Building Bazley's bound for ¹Σ⁺, ³Σ⁺ and ³Π in LiHeH⁴⁺ (line with spacings R and 5R/4, R = 1.25 bohr)

Two electrons move in the continuum around fixed nuclei: Li, He and H lie on a line in that order, with spacings R and 5R/4, where R = 1.25. In atomic units Ĥ = h₁ + h₂ + 1/r₁₂, with h = −∇²/2 − 3/r_Li − 2/r_He − 1/r_H. Energies omit the nuclear repulsion, 6/1.25 + 2/1.5625 + 3/2.8125 ≈ 7.147. The point group is C∞v, of whose rotations about the z axis only multiples of 45° are used to sort the states. In each of the sectors ¹Σ⁺ (totally symmetric), ³Σ⁺ and ³Π (transforming like x), the levels are E₀ ≤ E₁ ≤ …, with each multiplet counted once. Which configurations carry the lower bound on E₀?

Bounds are rounded outwards (lower ones down, upper ones up). Gaps and percentages come from the printed numbers.

The states of h below −1.16 are counted by the eigenvalues above 1 of its Birman–Schwinger kernel. Expanding that in 1518 Sturmians, with a bound on the rest, shows that eigenvalue number 19 is at most 0.97, so there are only 18: 8×σ + 4×π + δ. Gaussian orbitals |i⟩ approximate those, and 3×σ + 2×π more, marked °, allow for correlation. Bounds on their residuals prove h ≥ Σ eᵢ|i⟩⟨i| − 1.16(1 − P), where P projects on all 25. These are the main ones used below, with their radius about the centre of charge, their mean inverse distance from each kind of centre (which shows where they sit) and their e:

orbital | √⟨r²⟩ | ⟨1/r_Li⟩ | ⟨1/r_He⟩ | ⟨1/r_H⟩ | e
1σ | 0.973 | 2.83 | 0.95 | 0.38 | −6.555
2σ | 0.899 | 1.08 | 2.08 | 0.62 | −4.633
1π | 1.46 | 0.85 | 0.79 | 0.42 | −2.823
3σ | 1.93 | 0.54 | 0.79 | 1.16 | −2.624
4σ | 2.1 | 0.84 | 0.55 | 0.42 | −2.314
5σ | 2.2 | 0.67 | 0.75 | 0.39 | −1.949
2π | 2.1 | 0.59 | 0.61 | 0.51 | −1.905
3π | 3.0 | 0.44 | 0.45 | 0.31 | −1.469
6σ | 2.7 | 0.53 | 0.56 | 0.67 | −1.421
7σ | 3.5 | 0.36 | 0.40 | 0.42 | −1.307
8σ | 3.7 | 0.40 | 0.33 | 0.33 | −1.208
9σ° | 1.9 | 1.23 | 1.29 | 0.46 | −0.870
5π° | 1.8 | 1.12 | 0.90 | 0.41 | −0.870
6π° | 2.2 | 0.94 | 0.90 | 0.39 | −0.526
11σ° | 2.0 | 2.77 | 0.85 | 0.36 | −0.048

Without repulsion a configuration has its bare energy, the sum of its e. A state with an electron outside P is only known to lie above −6.555 − 1.16 = −7.715, a ceiling on every bound from these orbitals. Bazley's projection restores part of the repulsion: by Cauchy–Schwarz, 1/r₁₂ is at least the operator that is (Q r₁₂ Q)⁻¹ on a set Q of configurations and 0 elsewhere, so that replacement lowers every level. A bound is set either by an eigenvalue of the matrix inside Q or by something left outside. Q starts from the lowest configuration. Each later step adds the lowest one outside if that holds the bound down, and otherwise the one that gains most at that step. The first few give a certificate: with their bare energies D on a diagonal and a rounded matrix M ≥ Q r₁₂ Q, completing squares in D + M⁻¹ − x leaves as many negative ones as there are eigenvalues below x. That is done with the exact M⁻¹ and shown rounded, without terms under 0.0005, and rounding M and x can leave it a little below the table's row for the same configurations. The conclusions use each table's last row, and not these short certificates.

¹Σ⁺ has 11·12/2 (σ⊗σ) + 6·7/2 (π⊗π) + 1·2/2 (δ⊗δ) = 88 configurations. From above, 256 correlated Gaussians give −11.5459, which leaves 1.5641 to recover from bare (1σ)².

added to Q | its bare energy | bound set by | E₀ ≥ | recovered
(1σ)² | −6.555 − 6.555 = −13.110 | Q's matrix | −11.838 | 81.3%
1σ 2σ | −6.555 − 4.633 = −11.188 | Q's matrix | −11.812 | 83.0%
1σ 4σ | −6.555 − 2.314 = −8.869 | Q's matrix | −11.786 | 84.6%
1σ 11σ° | −6.555 − 0.048 = −6.603 | Q's matrix | −11.761 | 86.2%
(2σ)² | −4.633 − 4.633 = −9.266 | Q's matrix | −11.748 | 87.1%
1σ 8σ | −6.555 − 1.208 = −7.763 | Q's matrix | −11.734 | 88.0%
1σ 7σ | −6.555 − 1.307 = −7.862 | Q's matrix | −11.727 | 88.4%
all 88 |  | Q's matrix | −11.654 | 93.1%

For the first three, with x = −11.789:

rows of M | rows of M⁻¹, to four decimals | diagonal of D + M⁻¹ − x
0.787  −0.209  −0.180 | 1.3671  0.2414  0.1414 | 0.0461
−0.209  1.220  −0.062 | 0.2414  0.8637  0.0525 | 1.4647
−0.180  −0.062  1.846 | 0.1414  0.0525  0.5573 | 3.4773

The quadratic form is about 3.477(v₃ + 0.041v₁ + 0.015v₂)² + 1.464(v₂ + 0.163v₁)² + 0.0012v₁². Outside Q nothing is below (2σ)² at −9.266, so E₀ ≥ −11.789, against the table's −11.786.

³Σ⁺ has 11·10/2 (σ⊗σ) + 6·5/2 (π⊗π) = 70 configurations. From above, 256 correlated Gaussians give −10.4272, which leaves 0.7608 to recover from bare 1σ 2σ.

added to Q | its bare energy | bound set by | E₀ ≥ | recovered
1σ 2σ | −6.555 − 4.633 = −11.188 | Q's matrix | −10.501 | 90.3%
1σ 3σ | −6.555 − 2.624 = −9.179 | Q's matrix | −10.489 | 91.9%
2σ 9σ° | −4.633 − 0.870 = −5.503 | Q's matrix | −10.483 | 92.7%
2σ 5σ | −4.633 − 1.949 = −6.582 | Q's matrix | −10.477 | 93.5%
2σ 3σ | −4.633 − 2.624 = −7.257 | Q's matrix | −10.471 | 94.2%
1σ 6σ | −6.555 − 1.421 = −7.976 | Q's matrix | −10.467 | 94.8%
2σ 6σ | −4.633 − 1.421 = −6.054 | Q's matrix | −10.463 | 95.3%
all 70 |  | Q's matrix | −10.445 | 97.7%

For the first three, with x = −10.484:

rows of M | rows of M⁻¹, to four decimals | diagonal of D + M⁻¹ − x
1.455  −0.275  −0.153 | 0.7090  0.0824  0.0586 | 0.0050
−0.275  2.387  −0.030 | 0.0824  0.4286  0.0135 | 1.7336
−0.153  −0.030  1.892 | 0.0586  0.0135  0.5335 | 5.5145

The quadratic form is about 5.514(v₃ + 0.011v₁ + 0.002v₂)² + 1.734(v₂ + 0.047v₁)² + 0.0005v₁². Outside Q nothing is below 1σ 4σ at −8.869, so E₀ ≥ −10.484, against the table's −10.483.

³Π has 11·6 (σ⊗π) + 6·1 (π⊗δ) = 72 configurations. From above, 256 correlated Gaussians give −8.6599, which leaves 0.7181 to recover from bare 1σ 1π.

added to Q | its bare energy | bound set by | E₀ ≥ | recovered
1σ 1π | −6.555 − 2.823 = −9.378 | Q's matrix | −8.732 | 90.0%
1σ 3π | −6.555 − 1.469 = −8.024 | Q's matrix | −8.720 | 91.6%
1σ 6π° | −6.555 − 0.526 = −7.081 | Q's matrix | −8.710 | 93.0%
1π 4σ | −2.823 − 2.314 = −5.137 | Q's matrix | −8.705 | 93.7%
1σ 2π | −6.555 − 1.905 = −8.460 | Q's matrix | −8.701 | 94.3%
2σ 2π | −4.633 − 1.905 = −6.538 | Q's matrix | −8.698 | 94.7%
2σ 5π° | −4.633 − 0.870 = −5.503 | Q's matrix | −8.696 | 95.0%
all 72 |  | Q's matrix | −8.676 | 97.8%

For the first three, with x = −8.711:

rows of M | rows of M⁻¹, to four decimals | diagonal of D + M⁻¹ − x
1.547  −0.340  −0.180 | 0.6824  0.1075  0.1063 | 0.0154
−0.340  2.879  −0.728 | 0.1075  0.4017  0.1649 | 1.0887
−0.180  −0.728  1.891 | 0.1063  0.1649  0.6024 | 2.2324

The quadratic form is about 2.232(v₃ + 0.048v₁ + 0.074v₂)² + 1.077(v₂ + 0.093v₁)² + 0.0011v₁². Outside Q nothing is below 1σ 2π at −8.460, so E₀ ≥ −8.711, against the table's −8.710.

Taking out of the full Q every configuration with an orbital of one symmetry lowers the bounds by:

orbitals | ¹Σ⁺ | ³Σ⁺ | ³Π
σ | 1.456 (to bare (1σ)²) | 0.743 (to bare 1σ 2σ) | 0.702 (to bare 1σ 1π)
π | 0.031 | 0.004 | 0.702 (to bare 1σ 1π)
δ | under 0.001 | unused | 0.003

The full bounds took 13 s. In the vector that attains each (uncertified), the slack comes from the projected repulsion and from replacing h by e. Those two parts reach from the unrounded bound up to that vector's own true energy, and so need not add up to the gap to the Gaussians' upper bound. That gap is also given relative to the ionization energy (the ion's ground energy, from a separate trial function, less this level's upper bound: −6.554 + 11.545 = 4.991 for ¹Σ⁺, −6.554 + 10.427 = 3.873 for ³Σ⁺, −6.554 + 8.659 = 2.105 for ³Π).

sector | leading weights | true − projected repulsion | ⟨h₁ + h₂⟩ − bare | gap
¹Σ⁺ | (1σ)² 0.954, 1σ 2σ 0.035, 1σ 4σ 0.0037 | 1.4591 − 1.3398 = 0.1193 | 0.0073 | 0.1081 (2.2%)
³Σ⁺ | 1σ 2σ 0.994, 1σ 3σ 0.0035 | 0.7432 − 0.7284 = 0.0148 | 0.0040 | 0.0178 (0.46%)
³Π | 1σ 1π 0.969, 1σ 2π 0.015, 1σ 3π 0.0099 | 0.6771 − 0.6626 = 0.0145 | 0.0063 | 0.0161 (0.76%)